Ground-state bootstrap of an anharmonic well in a magnetic field

A spinless particle of unit mass and charge moves in ℝ², with ħ = 1, in a uniform field B = 1 across the plane. H = ½(p − A)² + V, with A = ½B(−y, x) and
  V = x² + 0.5x⁴ + 2y² + 0.1y⁴ + 0.1x²y + 0.1y.
Bound the ground energy E₀ on both sides.

Bounds, including those on V and trial energies, are rounded outwards (lower ones down, upper ones up). Widths and growth factors come from the printed numbers, and keep two significant digits.

Expanded,
  H = 0.5p_x² + 0.5p_y² − 0.5xp_y + 0.5yp_x + 0.5x⁴ + 0.1y⁴ + 0.1x²y + 1.125x² + 2.125y² + 0.1y.
Means are averaged over the symmetry x → −x with complex conjugation. The equations of motion are
  i[H, x] = p_x + 0.5y
  i[H, y] = p_y − 0.5x
  i[H, p_x] = 0.5p_y − 2x³ − 0.2xy − 2.25x
  i[H, p_y] = −0.5p_x − 0.4y³ − 0.1x² − 4.25y − 0.1
and stationarity gives
  O = x: ⟨p_x⟩ + 0.5⟨y⟩ = 0
  O = p_y: −0.5⟨p_x⟩ − 0.4⟨y³⟩ − 0.1⟨x²⟩ − 4.25⟨y⟩ − 0.1 = 0
  O = xy: ⟨xp_y⟩ + ⟨yp_x⟩ − 0.5⟨x²⟩ + 0.5⟨y²⟩ = 0
  O = xp_x: ⟨p_x²⟩ + 0.5⟨xp_y⟩ + 0.5⟨yp_x⟩ − 2⟨x⁴⟩ − 0.2⟨x²y⟩ − 2.25⟨x²⟩ = 0
  O = yp_y: ⟨p_y²⟩ − 0.5⟨xp_y⟩ − 0.5⟨yp_x⟩ − 0.4⟨y⁴⟩ − 0.1⟨x²y⟩ − 4.25⟨y²⟩ − 0.1⟨y⟩ = 0
No operator lowers the ground energy, so ⟨O†[H, O]⟩ ≥ 0:
  O = x − iy: −⟨xp_y⟩ + ⟨yp_x⟩ + 0.5⟨x²⟩ + 0.5⟨y²⟩ + 1 ≥ 0
  O = p_x + ip_y: −0.5⟨p_x²⟩ − 0.5⟨p_y²⟩ + 2⟨x³p_y⟩ − 0.4⟨y³p_x⟩ − 0.1⟨x²p_x⟩ + 0.2⟨xyp_y⟩ + 2.25⟨xp_y⟩ − 4.25⟨yp_x⟩ − 0.1⟨p_x⟩ + 3⟨x²⟩ + 0.6⟨y²⟩ + 0.1⟨y⟩ + 3.25 ≥ 0
  O = p_x − ip_y: 0.5⟨p_x²⟩ + 0.5⟨p_y²⟩ − 2⟨x³p_y⟩ + 0.4⟨y³p_x⟩ + 0.1⟨x²p_x⟩ − 0.2⟨xyp_y⟩ − 2.25⟨xp_y⟩ + 4.25⟨yp_x⟩ + 0.1⟨p_x⟩ + 3⟨x²⟩ + 0.6⟨y²⟩ + 0.1⟨y⟩ + 3.25 ≥ 0
  O = p_x − ix: −⟨p_x²⟩ + 0.5⟨xp_y⟩ − 0.5⟨yp_x⟩ − 2⟨x⁴⟩ − 0.2⟨x²y⟩ + 0.75⟨x²⟩ + 0.1⟨y⟩ + 1.625 ≥ 0
  O = p_y − iy: −⟨p_y²⟩ + 0.5⟨xp_y⟩ − 0.5⟨yp_x⟩ − 0.4⟨y⁴⟩ − 0.1⟨x²y⟩ − 3.65⟨y²⟩ − 0.1⟨y⟩ + 2.625 ≥ 0
Products of x and p are Weyl-ordered.

The lowest Landau level and V ≥ −0.002, which a sum of squares proves, give E₀ ≥ 0.498. With mixed moments, H equals 1.82 + v†Gv, where the positive pivots of G's Gaussian elimination show that it is a sum of squares:
  v = (ip_y, p_x, y², x², y, ix, 1), G = [0.5, 0.133, −0.0029, 0.024, 1.04, −0.25, 0.0231; 0.133, 0.5, 0, 0, 0.25, −0.842, 0; −0.0029, 0, 0.1, 0, 0, 0, −0.0239; 0.024, 0, 0, 0.5, 0.05, −0.001, −0.148; 1.04, 0.25, 0, 0.05, 2.1728, −0.477, 0.0471; −0.25, −0.842, 0, −0.001, −0.477, 1.421, −0.0013; 0.0231, 0, −0.0239, −0.148, 0.0471, −0.0013, 0.062], pivots ≈ 0.50, 0.46, 0.10, 0.50, 0.0077, 0.0013, 0.011
So E₀ ≥ 1.82.

By themselves, squares O†O with O above weight 2 add nothing, since their leading terms can't cancel. They count in the rows that impose both ⟨O†O⟩ ≥ 0 and ⟨O†[H, O]⟩ ≥ 0. The weights are 1 for x and y and 2 for each momentum. The table has the least and greatest ⟨H⟩ that the constraints allow, for all O up to a weight, from exactly checked semidefinite duals. The width between them is relative to E₀ − min V ≈ 1.92.

constraints | free moments | lower | upper | width | seconds
squares only | 16 | 1.832 | none | — | 0.01
both, weight 2 | 13 | 1.832 | 2.05 | 0.11 | 0.03
both, weight 3 | 27 | 1.91725 | 1.9218 | 0.0024 | 0.08
both, weight 4 | 43 | 1.91750725 | 1.917520 | 6.6×10⁻⁶ | 0.3
both, weight 5 | 70 | 1.91750782 | 1.91750783 | 5.2×10⁻⁹ | 2

A trial state with 46 oscillator states a mode gives E₀ ≤ 1.91750783. With constraints left out at weight 3, each bound's distance from the opposite end of the best interval, [1.91750782, 1.91750783], grows by the factor in brackets:

restriction | lower | upper
momenta appear in no product | 1.9162 (×5.1) | 2.05 (×31)
no O above weight 2 mixes variables | 1.91718 (×1.3) | 1.9220 (×1.0)
⟨O†[H, O]⟩ ≥ 0 only to weight 2, stationarity kept | 1.832 (×330) | 2.05 (×31)
⟨O†O⟩ only to weight 2 | 1.848 (×270) | 2.05 (×31)

With ⟨H⟩ at most the trial state's energy, the constraints bound other means, beside uncertified values.

mean of | certified at weight 3 | an optimum with squares only
L = xp_y − yp_x | [0.00128, 0.00153] | 0.0039
x² + y² | [0.49569, 0.49622] | 0.54
y | [−0.02951, −0.02945] | −0.030
x² − y² | [0.02542, 0.02605] | 0.060
(x² + y²)² | [0.4796, 0.4827] | 0.29

The trial states (x + iy)ᵐ exp(−(x² + y²)/4v) have energies
  m = 0: 0.25/v + 3.25v + 1.8v² ≤ 1.925 at v = 0.25
  m = 1: 0.5/v − 0.5 + 6.5v + 5.4v² ≤ 3.455 at v = 0.24
At B = 0, weight 3 and a trial state put the ground energy in [1.85470, 1.85499], so the diamagnetic shift is in [0.062517, 0.062808]. In other fields, at weight 3:

B | E₀ | ⟨xp_y − yp_x⟩
0.5 | [1.8705, 1.8754] | [0.0004, 0.0013]
1.5 | [1.9930, 1.9970] | [0.0015, 0.0033]
2 | [2.0950, 2.0985] | [0.0021, 0.0041]